Casimir bounds for Cu₁₀Cr₂ as a 12-site fragment of the honeycomb lattice

Sites 1, 2, 3, 5, 6, 7, 8, 10, 11, 12 are Cu²⁺ (s = 1/2); sites 4, 9 are Cr³⁺ (s = 3/2). H = Σ J Sᵢ·Sⱼ over 13 bonds (model values, cm⁻¹):
J = 60 on 1–3, 2–3, 2–5, 3–6, 5–8, 7–10, 8–11, 10–11, 10–12
J = 20 on 4–5, 4–7, 6–9, 8–9
Bound E₀, the lowest of its 16,384 energies, by splitting H into solvable pieces.

Bounds are rounded outwards (lower ones down, upper ones up). Gaps, the slack and its shares come from the printed numbers.

If H is a sum of pieces, E₀ is at least the sum of their lowest eigenvalues. S(A) sums the spins on the sites A, so S(A)² = Σ s(s+1) + 2Σ Sᵢ·Sⱼ. Two such spins of sizes a and b, coupled to c (written a ⊗ b → c), have S(A)·S(B) = [c(c+1) − a(a+1) − b(b+1)]/2. Images are under (1 12)(2 11)(3 10)(4 9)(5 8)(6 7).

Minimizing each bond, E₀ ≥ −9×60×(1/2)×(1/2 + 1) − 4×20×(1/2)×(3/2 + 1) = −505. That would need S₃·S(1,2,6) = −3×0.75 = −2.25, below its minimum −1.25.

A star is a site with some of its neighbours. A linear program shares the couplings among stars:
  60 S₃·S(1,2,6) ≥ −60×(1/2)×(3/2 + 1) = −75; likewise S₁₀·S(7,11,12)
  20 S₅·S(2,4,8) ≥ −20×(1/2)×(5/2 + 1) = −35; likewise S₈·S(5,9,11)
  10 S₅·S(2,8) ≥ −10×(1/2)×(1 + 1) = −10; likewise S₈·S(5,11)
  30 S₂·S₅ ≥ −30×(1/2)×(1/2 + 1) = −22.5; likewise S₈·S₁₁
  20 S₄·S₇ ≥ −20×(1/2)×(3/2 + 1) = −25; likewise S₆·S₉
Pairs in several pieces get their full J: 30 + 20 + 10 = 60 on 2–5; 2×20 + 2×10 = 60 on 5–8 (and pairs equivalent by symmetry). So E₀ ≥ −2×75 − 2×35 − 2×10 − 2×22.5 − 2×25 = −335.

Any state's mean energy bounds E₀ from above. A collinear state with 3, 5, 7, 9, 11, 12 down satisfies every bond and gives −13×15 = −195. In a coupled state Sᵢ acts as gᵢS(A) (projection theorem), with g = 1 at first. Joining A to B adds the energy K times the product S(A)·S(B), where K = Σ J gᵢgⱼ over the bonds between them:
  Align S(1,2,6) to 3/2: g = 1/3.
  Align S(4,8) to 2: g = 1/4 for s = 1/2 and 3/4 for s = 3/2.
  Align S(5,9) to 2: g = 1/4 for s = 1/2 and 3/4 for s = 3/2.
  Align S(7,11,12) to 3/2: g = 1/3.
  S(7,11,12) with S₁₀, 3/2 ⊗ 1/2 → 1: product (2 − 3.75 − 0.75)/2 = −1.25, K = 3×60×(1/3) = 60, energy −75; g scales by (3.75 − 1.25)/2 = 5/4 and −1/4.
  S(5,9) with S(7,10,11,12), 2 ⊗ 1 → 3: product (12 − 6 − 2)/2 = 2, K = 0, energy 0; g scales by (6 + 2)/12 = 2/3 and 1/3.
  S(1,2,6) with S₃, 3/2 ⊗ 1/2 → 1: product (2 − 3.75 − 0.75)/2 = −1.25, K = 3×60×(1/3) = 60, energy −75; g scales by (3.75 − 1.25)/2 = 5/4 and −1/4.
  S(1,2,3,6) with S(5,7,9,10,11,12), 1 ⊗ 3 → 2: product (6 − 2 − 12)/2 = −4, K = 60×(1/6)×(5/12) + 20×(5/12)×(1/2) = 25/3, energy −100/3; g scales by (2 − 4)/6 = −1/3 and 4/3.
  S(1,2,3,5,6,7,9,10,11,12) with S(4,8), 2 ⊗ 2 → 0: product (0 − 6 − 6)/2 = −6, K = 20×(2/9)×(3/4) + 60×(2/9)×(1/4) + 20×(5/27)×(3/4) + 20×(1/4)×(2/3) + 60×(5/27)×(1/4) = 140/9, energy −280/3.
So E₀ ≤ −2×75 − 100/3 − 280/3 = −830/3, with S = 0.

method | certified E₀ | relative gap to −295.75
13 bonds | ≥ −505.00 | 71%
+ 22 stars | ≥ −335.00 | 13%
+ mixtures of S(A)², S(B)², S(A)·S(B) on pairs, ≤ 6 connected sites, stars or bicliques (0.1 s) | ≥ −335.00 | 13%
SDP, ⟨O†O⟩ ≥ 0 for O linear in the spins (36 moments, <0.1 s) | ≥ −539.17 | 82%
SDP, O quadratic (857 moments, 0.5 s) | ≥ −297.21 | 0.49%
collinear | ≤ −195.00 | 34%
coupled | ≤ −276.66 | 6.5%
diagonalization (blocks ≤ 736, 0.3 s) | −295.76 to −295.75 | 0

Uncertified ⟨Sᵢ·Sⱼ⟩, averaged over images, in the ground state (coupled state in brackets): −0.52 (−0.42) on 1–3, −0.34 (−0.42) on 2–3, −0.46 (−0.28) on 2–5, −0.34 (−0.42) on 3–6, −0.82 (−1.00) on 4–5, −1.11 (−0.83) on 4–7, −0.33 (−0.33) on 5–8. The last split's slack, −295.75 + 335 = 39.25, divides among its pieces by how far their means in that state (from unrounded correlations) exceed their minima:
piece | mean | minimum | share with images
30 S₂·S₅ | −13.84 | −22.5 | 44%
60 S₃·S(1,2,6) | −71.8 | −75 | 16%
20 S₄·S₇ | −22.1 | −25 | 15%
20 S₅·S(2,4,8) | −32.2 | −35 | 14%
10 S₅·S(2,8) | −7.9 | −10 | 11%

Diagonalization finds S = 0 for the ground state. It puts other total spins, led by 1, above −292.40, so at least 3.35 cm⁻¹ higher.